Inner projections for two electrons on a sphere around a magnetic monopole

Two electrons on a sphere that is pierced evenly by six flux quanta have H = ½(π₁² + π₂²) + V, with V = 5/r along the chord r, for unit radius. For a radius of 5 bohr the energy is E/25 hartree. The π are kinetic momenta, every Landau level is kept, and there is no Zeeman term. E is the second level with total angular momentum 0, whose states are spatially symmetric.

Bounds are rounded outwards (lower ones down, upper ones up). Gaps come from the printed numbers.

Write the state as f(r) times the free state in the lowest Landau level. On f, H = 3 + K + V, and means ⟨…⟩ have the weight r¹³ on [0, 2]. Here Krᵏ = ¼k(k + 14) rᵏ − k(k + 12) rᵏ⁻², so Kr = −13/r + (15/4)r and Kr² = −28 + 8r². Its levels are 0, 8, 18, 30, … ⟨Krᵏ⟩ = 0 and ⟨r⟩ = 28/15 give ⟨r⁻¹⟩ = 7/13, ⟨r²⟩ = 7/2, ⟨r³⟩ = 112/17, ⟨r⁴⟩ = 112/9 and ⟨r⁵⟩ = 448/19.

Schwarz's inequality gives V ≥ |g⟩⟨g|/⟨g²/V⟩ for any g. Choosing g = (K − ε)f makes this weaker repulsion solvable: it lifts as many of K's levels above ε as the quadratic form G = ⟨fg⟩ + ⟨g²/V⟩ has negative directions. Try f = 1 − (2/7)r², with Kf = 8 − (16/7)r² and 1/V = r/5:
⟨f²⟩ = ⟨1 − (4/7)r² + (4/49)r⁴⟩ = 1 − 2 + 64/63 = 1/63
⟨rf²⟩ = ⟨r − (4/7)r³ + (4/49)r⁵⟩ = 28/15 − 64/17 + 256/133 = 908/33915.
So G = (908/169575)(ε − 8)² − (1/63)(ε − 8), negative from 8.000 to 10.964. Hence E − 3 ≥ 10.964.

At ε = 11.015, one of two levels must be lifted:
f = 1 + 1.4747r − 1.0702r²
g = −19.1711/r + 18.9506 − 10.7136955r + 3.226653r²
⟨fg⟩ ≈ −0.250302
⟨g²/V⟩ ≈ 0.250248.
G ≈ −0.000054 < 0, so E − 3 ≥ 11.015. Bazley's projection on 2, 3, 4, 8 and 16 of K's eigenfunctions gives 10.983, 11.0148, 11.01623, 11.01639818 and 11.016398522.

Building f from the first n of 1, r, r², …, with Rayleigh–Ritz in the same, encloses E − 3. Gaps are relative to V's shift of this level, about 3.02.
n | lower | upper | gap | time
3 | 11.01565 | 11.01655 | 0.030% | 10 ms
4 | 11.01639826 | 11.01639856 | 9.9×10⁻⁶% | 10 ms
6 | 11.01639852299 | 11.01639852301 | 6.6×10⁻¹⁰% | 20 ms
So 14.01639852299 ≤ E ≤ 14.01639852301.